Exactly solvable pieces for the spin-1/2 Heisenberg model on the bond-decorated triakis triangular lattice, J = (−1, 1/4, 1/2)

Spins 1/2 sit on the infinite triakis triangular lattice with an extra site on every bond. Its 2D cell has twelve sites (A, B1, B2, C1 to C3, D1 to D6), and C1(0,−1) is C1 shifted by (0,−1) cells. Each cell's 18 bonds form three symmetry classes:
class 1, J₁ = −1: A–C1, A–C1(0,−1), A–C2, A–C2(1,0), A–C3, A–C3(−1,1) (making a connected net)
class 2, J₂ = 1/4: A–D1, A–D2, A–D3, A–D4, A–D5, A–D6(−1,0) (making six-arm stars)
class 3, J₃ = 1/2: B1–D1, B1–D2(0,1), B1–D6, B2–D3, B2–D4(0,−1), B2–D5(−1,0) (making three-arm stars)
H = Σ J Sᵢ·Sⱼ counts each bond once, with ħ = 1. Bound the ground-state energy per site, e.

Decimal bounds are rounded outwards (lower ones down, upper ones up). Gaps and percentages come from the printed numbers.

Let cₖ be the mean of ⟨S·S⟩ over class k. The classes have 1/2, 1/2 and 1/2 bonds per site, so e = −(1/2)c₁ + (1/8)c₂ + (1/4)c₃. An operator inequality on a small piece, averaged over its symmetry copies, constrains c₁, c₂ and c₃ in any state. Minimizing e under such constraints gives a lower bound. A piece's sites are numbered as listed, and a sum of spins shares its letter with its quantum number.

Single bonds allow −3/4 ≤ c₁, c₂, c₃ ≤ 1/4, so e ≥ −13/32, with the optimum c = (1/4, −3/4, −3/4).

Stars.
(a) On the three-arm star {B1, D1, D6, D2(0,1)}, K = S₂+S₃+S₄ and T = S₁+K give S₁·K = (1/2)T(T+1) − (1/2)K(K+1) − 3/8, with minimum −5/4 at (K, T) = (3/2, 1) (next −3/4 at (1/2, 0), then 1/4 at (1/2, 1)). Its three bonds of class 3 give 3c₃ ≥ −5/4, which the last optimum's −9/4 violates.
(b) On the six-arm star {A, D1, D2, D3, D4, D5, D6(−1,0)}, K = S₂+…+S₇ and T = S₁+K give S₁·K = (1/2)T(T+1) − (1/2)K(K+1) − 3/8, with minimum −2 at (K, T) = (3, 5/2) (next −3/2 at (2, 3/2), then −1 at (1, 1/2)). Its six bonds of class 2 give 6c₂ ≥ −2, which the last optimum's −9/2 violates.
By c₁ ≤ 1/4, (a) and (b), e = (1/2)(−c₁) + (1/12)(3c₃) + (1/48)(6c₂) ≥ −1/8 − 5/48 − 1/24 = −13/48, now at c = (1/4, −1/3, −5/12).

Trial states give upper bounds.
Put D1, D2, D3, D4, D5 and D6 down and A, B1, B2, C1, C2 and C3 up in every cell. Then 0 of 6, 6 of 6 and 6 of 6 bonds are antiparallel, so c = (1/4, −1/4, −1/4) and e ≤ −7/32 = −0.21875.
On each antiparallel bond of class 3, with i up and j down, now apply exp(−2iθ SˣᵢSʸⱼ), and write s = sin θ, u = cos θ. These gates commute, and a partner of spin S shortens a site's mean spin by u^(2S). Summing 2S over a site's partners gives m = 0 (A, C1, C2, C3), 3 (B1, B2) and 1 (D1, D2, D3, D4, D5, D6). With g = uᵐ⁻¹, a gated bond's ⟨S·S⟩ is multiplied by gᵢgⱼ + s(gᵢ + gⱼ), and any other's by u^(2S) for each partner that its ends don't share:
  c₁ = 1/4
  c₂ = −(1/4)u
  c₃ = −(1/4)u² − (1/4)s − (1/4)su²
At s = 0.49, c ≈ (0.25, −0.2179, −0.4056) and e ≤ −0.2536.

Each row keeps the pieces above it, except in the last column. Gaps run from the exact fractions above to the −0.2536 of the gated state, relative to its magnitude.
pieces added | inequalities kept for these pieces (the strongest for each left side) | e ≥ | gap | e ≥ from these and single bonds
single bonds | 6 | −0.4063 | 60% | −0.4063
stars | 9 | −0.2709 | 6.8% | −0.2709
Of the inequalities kept in all rows together, seven aren't printed above, as no bound in the table needs them.

So −0.2709 ≤ e ≤ −0.2536. The gated state leaves slack 0 in c₁ ≤ 1/4, 0.0332 in (a) and 0.6926 in (b). Multiplied by 1/2, 1/12 and 1/48, that is 0%, 16% and 83% of the gap of 0.0173 (99% in all, owing to rounding). With e ≤ −0.2536, the inequalities above force c₁ ≥ 0.215; −0.334 ≤ c₂ ≤ −0.195; −0.417 ≤ c₃ ≤ −0.347. Separable pairs have c₃ ≥ −1/4, so there are entangled bonds in class 3.